Consistent marginals for the spin-1 XXZ chain with a field along x

Each site n ∈ ℤ has a spin Sₙ of length 1 (ħ = 1), and

H = Σₙ [SˣₙSˣₙ₊₁ + SʸₙSʸₙ₊₁ − 0.5 (SᶻₙSᶻₙ₊₁ + Sˣₙ)].

Bound the ground-state energy per site, e, by requiring a cluster's density matrix to look translation invariant.

Gaps and percentages come from the printed, rounded numbers, unless stated otherwise.

On S₁S₂S₃, sharing each term equally among its copies gives

K = (1/2) (Sˣ₁Sˣ₂ + Sʸ₁Sʸ₂ + Sˣ₂Sˣ₃ + Sʸ₂Sʸ₃) − (1/4) (Sᶻ₁Sᶻ₂ + Sᶻ₂Sᶻ₃) − (1/6) (Sˣ₁ + Sˣ₂ + Sˣ₃),

whose translates add up to H. The lowest of the 27 levels of K is −1.2309. So e ≥ −1.231 (bounds are verified and rounded outwards). Averaged over translations, the true state has the same reduced density matrix (marginal) on S₁S₂ and S₂S₃, and minimizing ⟨K⟩ under that condition raises the bound to −1.113. To see what matters, each row below requires one more operator to have the same mean on all its copies in the cluster. Each was picked for its gain and simplicity, from up to 13 tried at that step. Any last rows that gained almost nothing are left out.

operator | copies' means in the previous optimal density matrix | e ≥ | part of the full gain so far
Sˣₙ | 0.88, −0.83, 0.88 | −1.119 | 95%
(Sᶻₙ)² | 0.411, 0.446, 0.411 | −1.118 | 96%

The multipliers of these conditions add terms that cancel between translates. Rounded, they give the certificate

K′ = 0.5 (Sˣ₁Sˣ₂ + Sʸ₁Sʸ₂) + 0.5 (Sˣ₂Sˣ₃ + Sʸ₂Sʸ₃) − 0.25 Sᶻ₁Sᶻ₂ − 0.25 Sᶻ₂Sᶻ₃ − 0.12 Sˣ₁ − 0.26 Sˣ₂ − 0.12 Sˣ₃ − 0.04 (Sᶻ₁)² + 0.08 (Sᶻ₂)² − 0.04 (Sᶻ₃)².

The lowest of the 27 levels of K′ is −1.1174. So e ≥ −1.118. The full −1.113 uses all the conditions, in a separate certificate.

On S₁…S₄, equal shares give −1.1027, and equal marginals on S₁S₂S₃ and S₂S₃S₄ give −1.0908.

operator | copies' means in the previous optimal density matrix | e ≥ | part of the full gain so far | lost if only this row is dropped (from unrounded values)
Sˣₙ | 0.18, 0.004, 0.004, 0.18 | −1.0963 | 54% | 76%
SˣₙSˣₙ₊₁ + SʸₙSʸₙ₊₁ | −1.19, −1.10, −1.19 | −1.0929 | 82% | 19%
(Sᶻₙ)² | 0.412, 0.456, 0.456, 0.412 | −1.0912 | 97% | 16%
SˣₙSˣₙ₊₁ | −0.451, −0.461, −0.451 | −1.0909 | 99% | 2%

Rounded, the multipliers of these conditions give

K″ = 0.27 (Sˣ₁Sˣ₂ + Sʸ₁Sʸ₂) + 0.45 (Sˣ₂Sˣ₃ + Sʸ₂Sʸ₃) + 0.28 (Sˣ₃Sˣ₄ + Sʸ₃Sʸ₄) − 0.17 Sᶻ₁Sᶻ₂ − 0.16 Sᶻ₂Sᶻ₃ − 0.17 Sᶻ₃Sᶻ₄ − 0.08 Sˣ₁ − 0.17 Sˣ₂ − 0.17 Sˣ₃ − 0.08 Sˣ₄ − 0.04 (Sᶻ₁)² + 0.04 (Sᶻ₂)² + 0.04 (Sᶻ₃)² − 0.04 (Sᶻ₄)² + 0.03 Sˣ₁Sˣ₂ − 0.06 Sˣ₂Sˣ₃ + 0.03 Sˣ₃Sˣ₄.

The lowest of the 81 levels of K″ is −1.0909. So e ≥ −1.0909. The full −1.0908 uses all the conditions, in a separate certificate.

Matrix-product states of bond dimension χ give e ≤ −1.039 (χ = 2), −1.062 (χ = 4) and −1.064 (χ = 8 to 32). The best product state found has −1.0312, so the correlation energy is about 0.0328. The table's three lower bounds impose no condition, equal means for the terms of H, and equal marginals. The gap from the third to −1.064 is given relative to the correlation energy.

cluster | states | no condition | terms of H | marginals | gap | time
S₁S₂ | 9 | −1.193 | −1.193 | −1.193 | 393% | 0.01 s
S₁S₂S₃ | 27 | −1.231 | −1.119 | −1.113 | 149% | 0.02 s
S₁…S₄ | 81 | −1.1027 | −1.092 | −1.0908 | 82% | 0.1 s

Hence −1.0908 ≤ e ≤ −1.064. The lower bound comes from the marginals on S₁…S₄, by a separate certificate that is not printed. On S₁…S₄, operators outside H close 4% of the gap left at −1.092.

uncertified mean | optimum on 3 spins | on 4 | trial state
SˣₙSˣₙ₊₁ + SʸₙSʸₙ₊₁ | −1.198 | −1.142 | −1.071
SᶻₙSᶻₙ₊₁ | −0.209 | −0.161 | −0.110
Sˣₙ | 0.039 | 0.060 | 0.098
(Sᶻₙ)² | 0.425 | 0.446 | 0.467

The optimum has entropy under 0.01 bits on S₁S₂S₃ but 1.40 on S₁S₂, a drop that no translation-invariant state can have. On S₁…S₄ the drop is 1.4 bits.

With coefficient g on O = Sˣₙ, equal marginals within S₁…S₄ and freshly optimized trial states with χ ≤ 16 give:

g | e ≥ | e ≤ | product state | gap | ⟨O⟩ at the optimum | in the trial state
−0.25 | −1.081 | −1.046 | −1.008 | 92% | 0.025 | 0.044
−0.5 | −1.0908 | −1.064 | −1.0312 | 82% | 0.060 | 0.098
−0.75 | −1.113 | −1.096 | −1.070 | 65% | 0.116 | 0.158
−1 | −1.1508 | −1.1436 | −1.1250 | 39% | 0.194 | 0.220
−1.5 | −1.28776 | −1.28693 | −1.28125 | 15% | 0.350 | 0.355